Lehmann's bounds on two ¹Σ⁺ levels of two electrons on charges 1 and 1/2 at R = 5 bohr

Two electrons move in the continuum around fixed point charges: X(1) and X(2) are a distance R apart, where R = 5. In atomic units Ĥ = h₁ + h₂ + 1/r₁₂, with h = −∇²/2 − 1/r_X(1) − (1/2)/r_X(2). Energies omit the Coulomb energy among the centres, (1/2)/5 = 0.1. The point group is C∞v, of whose rotations about the z axis only multiples of 45° are used to sort the states. In the sector ¹Σ⁺ (totally symmetric), the levels are E₀ ≤ E₁ ≤ …, with each multiplet counted once. Enclose the lowest few together.

Energy bounds are rounded outwards (lower ones and ρ down, upper ones up), and certified gaps are rounded up. The height above E₀ and its percentage come from the printed bounds.

The states of h below −0.054 are counted by the eigenvalues above 1 of its Birman–Schwinger kernel. Expanding that in 1300 Sturmians, with a bound on the rest, shows that eigenvalue number 31 is at most 0.973, so there are only 30: 10×σ + 6×π + 3×δ + φ. Gaussian orbitals |i⟩ approximate those, and 3×σ + 2×π more allow for correlation. Bounds on their residuals prove h ≥ Σ eᵢ|i⟩⟨i| − 0.054(1 − P), where P projects on all 37. These are the main ones used below, with their radius about the centre of charge, their mean inverse distance from each kind of centre (which shows where they sit) and their e:

orbital | √⟨r²⟩ | ⟨1/r_X(1)⟩ | ⟨1/r_X(2)⟩ | e
1σ | 2.35 | 0.99 | 0.21 | −0.6015
2σ | 3.96 | 0.26 | 0.54 | −0.3164
3σ | 6.42 | 0.27 | 0.13 | −0.1876
4σ | 5.9 | 0.23 | 0.26 | −0.1541
5σ | 9.0 | 0.14 | 0.18 | −0.1288
6σ | 13 | 0.13 | 0.08 | −0.0936
7σ | 13 | 0.12 | 0.13 | −0.0814

Without repulsion a configuration has its bare energy, the sum of its e. A state with an electron outside P is only known to lie above −0.6015 − 0.054 = −0.6555, a ceiling on every bound from these orbitals. Bazley's projection restores part of the repulsion: by Cauchy–Schwarz, 1/r₁₂ is at least the operator that is (Q r₁₂ Q)⁻¹ on a set Q of configurations and 0 elsewhere, so that replacement lowers every level.

Alone in Q, a configuration is lifted by 1/⟨r₁₂⟩, which is less than its true ⟨1/r₁₂⟩, while the others stay at their bare energies. The lowest few are:

sector | configuration | bare | ⟨r₁₂⟩ | bare + 1/⟨r₁₂⟩ | ⟨1/r₁₂⟩
¹Σ⁺ | (1σ)² | −0.6015 − 0.6015 = −1.2030 | 2.208 | −0.75 | 0.621
¹Σ⁺ | 1σ 2σ | −0.6015 − 0.3164 = −0.9179 | 4.950 | −0.72 | 0.259
¹Σ⁺ | 1σ 3σ | −0.6015 − 0.1876 = −0.7891 | 5.443 | −0.61 | 0.258
¹Σ⁺ | 1σ 4σ | −0.6015 − 0.1541 = −0.7556 | 6.001 | −0.59 | 0.235
¹Σ⁺ | 1σ 5σ | −0.6015 − 0.1288 = −0.7303 | 9.318 | −0.62 | 0.135
¹Σ⁺ | 1σ 6σ | −0.6015 − 0.0936 = −0.6951 | 11.29 | −0.61 | 0.126
¹Σ⁺ | 1σ 7σ | −0.6015 − 0.0814 = −0.6829 | 12.42 | −0.60 | 0.115

That projection supplies a ρ ≤ Eₙ. Take the lowest n Ritz functions ψ of K correlated Gaussians, with upper bounds λ and residuals r = (Ĥ − λ)ψ. If their matrix of (Ĥ − x)(Ĥ − ρ) has k negative eigenvalues, then at least k levels lie between x and ρ, so Eₙ₋ₖ > x. That is Lehmann's bound. Even with half its kinetic energy, h is certified to stay above −1.16. So with T the electrons' kinetic energy and any s > 0, Ĥ + c ≥ (T + s)/2 for c = 2.32 + s/2. Dividing the product by Ĥ + c gives a weighted bound, in which (ρ + c)μ takes the place of ‖r‖² when x is near λ, for a certified μ ≥ 2⟨r|(T + s)⁻¹|r⟩. For comparison, "one by one" estimates the gap from applying that to single functions from the top down, each taking as its ρ the better of the result for the level above and Bazley's bound on it.

¹Σ⁺ has 13·14/2 (σ⊗σ) + 8·9/2 (π⊗π) + 3·4/2 (δ⊗δ) + 1·2/2 (φ⊗φ) = 134 configurations. With Q made from the lowest orbitals:

orbitals | size of Q | E₀ ≥ | E₁ ≥ | E₂ ≥
1 | 1 | −0.9179 | −0.7891 | −0.7556
2 | 3 | −0.7891 | −0.7711 | −0.7556
4 | 4 | −0.7891 | −0.7700 | −0.7556
5 | 7 | −0.7705 | −0.7556 | −0.7303
7 | 16 | −0.7701 | −0.6951 | −0.6913
13 | 22 | −0.7696 | −0.6951 | −0.6909
18 | 47 | −0.7692 | −0.6906 | −0.6727
30 | 83 | −0.7688 | −0.6904 | ceiling
33 | 101 | −0.7675 | −0.6887 | ceiling
37 | 134 | −0.7612 | −0.6844 | ceiling

Take n = 2, ρ = −0.656, s = 0.5 and c = 2.57. In brackets is each Ritz value's gap to its weighted lower bound, with both rounded outwards:

K | λ₀ | λ₁ | seconds
8 | −0.743 (1.275) | −0.663 (0.400) | 0.5
16 | −0.750 (0.443) | −0.671 (0.176) | 0.9
32 | −0.7528 (0.0355) | −0.6749 (0.0979) | 1.6
64 | −0.7531 (0.0025) | −0.6754 (0.0129) | 4.3
128 | −0.75323 (0.00024) | −0.6755 (0.0013) | 13
256 | −0.753239 (0.000025) | −0.67552 (0.00018) | 45

At K = 256, the certified gaps compare with the estimates from the matrix's diagonal alone:

level | ‖r‖²/(ρ − λ) | unweighted gap | μ(ρ + c)/(ρ − λ) | weighted gap | one by one
E₀ | 0.00590/0.097239 ≈ 0.061 | 0.26 | 1.26×10⁻⁶·1.914/0.097239 ≈ 2.5×10⁻⁵ | 0.000025 | 3.1×10⁻⁵
E₁ | 0.00643/0.01952 ≈ 0.33 | 0.14 | 1.79×10⁻⁶·1.914/0.01952 ≈ 0.00018 | 0.00018 | 0.00018

Unweighted, λ − ‖r‖²/(ρ − λ) is lower for the top function (about −1.01) than for the first (−0.81), and counting down from ρ gives the lowest bound to E₀.

level | leading configurations (uncertified) | best enclosure | height above E₀
E₀ | 1σ 2σ 48%, (1σ)² 42% | [−0.753264, −0.753239] | —
E₁ | 1σ 2σ 30%, (1σ)² 27% | [−0.67570, −0.67552] | [0.077539, 0.077744] (±0.13%)